16 + 7 unequal charges on the sphere S² with the logarithmic repulsion −ln r

23 classical particles lie on the unit sphere in ℝ³: 16 of kind A with charge q = 1 and 7 of kind B with charge q = 3. A pair at chord distance r has the energy qq′ times −ln r. Enclose the lowest total energy E₀.

Bounds are rounded outwards (lower ones down, upper ones up). Unless stated otherwise, gaps come from the printed bounds.

With t = x·y = 1 − r²/2, two unit charges have f(t) = −½ ln(2 − 2t). The zonal polynomials of S² are P₁ = t, P₂ = (3t² − 1)/2, P₃ = (5t³ − 3t)/2, P₄ = (35t⁴ − 30t² + 3)/8, … By the addition theorem, Σ_ij z_i z_j P_k(t_ij) ≥ 0 for any weights z.

First take z = q. Then any h = Σ c_k P_k ≤ f with c₁, c₂, … ≥ 0 gives E₀ ≥ [1369c₀ − 79h(1)]/2, as Σq = 37 and Σq² = 79. That is the Delsarte–Yudin problem for M = 1369/79 ≈ 17.329 equal particles. If their low multipoles vanished, a particle's partners would have Σ t^j = M⟨t^j⟩ − 1, with the uniform average ⟨t^j⟩, that is −1, 4.7764, −1, 2.4658, −1, 1.4756, … The best h of degree m touches f at the nodes t of their Gauss or Radau rule, with weights w, and proves 39.5 Σ w f. The table uses the unrounded t and w.
m | t (w) | f(t) | lower bound
1 | −0.061 (16.33) | −0.3763 | −242.8
2 | −1 (4.03), 0.246 (12.3) | −0.6931, −0.2052 | −210.1
3 | −0.613 (7.96), 0.463 (8.37) | −0.5855, −0.03615 | −195.94
4 | −1 (1.72), −0.363 (8.02), 0.551 (6.59) | −0.6931, −0.5014, 0.05388 | −191.93
5 | −0.812 (4.03), −0.148 (6.83), 0.600 (5.47) | −0.6439, −0.4155, 0.1115 | −190.47
6 | −1 (0.62), −0.724 (4.1), −0.098 (6.33), 0.607 (5.28) | −0.6931, −0.6190, −0.3932, 0.1208 | −190.32

A single h touches f at the same t for all pairs, whatever their charges. Instead give pairs of the kinds a and b their own h_ab = c_ab + Σ G_k[a, b] P_k ≤ f. If the matrices G_k are positive semidefinite, each multipole term T_k = ½ Σ_ij q_i q_j G_k[a_i, a_j] P_k(t_ij) is nonnegative, and E is a constant plus Σ_pairs qq′(f − h_ab) + Σ T_k. A certificate of degree 4, checked in interval arithmetic, is
h_AA = −0.23015 + 0.6684 P₁ + 0.2909 P₂ + 0.1429 P₃ + 0.0574 P₄
h_AB = −0.23389 + 0.643 P₁ + 0.2584 P₂ + 0.1068 P₃ + 0.0321 P₄
h_BB = −0.24145 + 0.6186 P₁ + 0.2296 P₂ + 0.0807 P₃ + 0.018 P₄
The G_k pass an exact positivity test, with determinants 2.3×10⁻⁵, 2.0×10⁻⁵, 0.00013, 2.8×10⁻⁶. The constant is qq′c_ab for each pair, less ½q² Σ_k G_k[a, a] for each particle:
E₀ ≥ 120 × (−0.23015) + 336 × (−0.23389) + 189 × (−0.24145) − 8 × 1.1596 − 31.5 × 0.9469 = −190.94324.

Semidefinite programs give the best certificates. The middle columns are the dual optimum's nearest shell with at least 0.05 partners, as t (partners), and are uncertified.
degree | A around A | A around B | B around B | lower bound | seconds
1 | 0.005 (15) | −0.054 (16) | −0.116 (6) | −242.5 | 0.04
2 | 0.338 (12.04) | 0.255 (11.41) | 0.164 (4.8) | −209.6 | 0.07
4 | 0.682 (7.04) | 0.553 (5.33) | 0.413 (3.25) | −190.90 | 0.1
6 | 0.791 (4.15) | 0.606 (4.85) | 0.417 (2.92) | −188.494 | 0.2
8 | 0.809 (2.96) | 0.639 (5.08) | 0.429 (2.14) | −188.056 | 0.2
13 | 0.81 (2.88) | 0.649 (4.77) | 0.45 (1.94) | −187.9543 | 0.5
22 | 0.81 (2.53) | 0.649 (5.34) | 0.451 (1.52) | −187.9527 | 0.8

The best of 800 numerical descents (point group C2) has its nearest pairs in these ranges (up to four in a row).
pairs | t (partners) | energy of all such pairs
A around A | 0.84 to 0.75 (3.5), 0.58 (0.25), 0.5 to 0.29 (2.5), 0.18 to 0.13 (0.75) | −26.3317
A around B | 0.68 to 0.59 (3.71), 0.28 to −0.02 (4.86), −0.13 to −0.21 (1.14), −0.28 to −0.4 (3.43) | −96.0150
B around B | 0.47 to 0.45 (2.57), −0.22 (0.57), −0.43 (0.29), −0.53 to −0.58 (1.43) | −65.5484
So −187.9527 ≤ E₀ ≤ −187.8951. Relative to the correlation energy (the 63.32 saved over random positions), the gap is 3.8% with a single h of degree 6, and with matrices 86% at degree 1, 34% at 2, 4.7% at 4, 0.95% at 6, 0.25% at 8, 0.093% at 13 and 0.091% at 22.

From unrounded values, the last gap comes from f − h on AA pairs (20%), f − h on AB pairs (18%), T₁₀ (17%), T₉ (11%) and other terms, each no larger (34% in all). In the degree-22 certificate, the top eigenvectors of G₁, G₂, …, times the charges, weight a B 2.83, 2.51, 2.04, 1.46, 0.8, 0.09, −0.63 times as much as an A, against the charge ratio 3.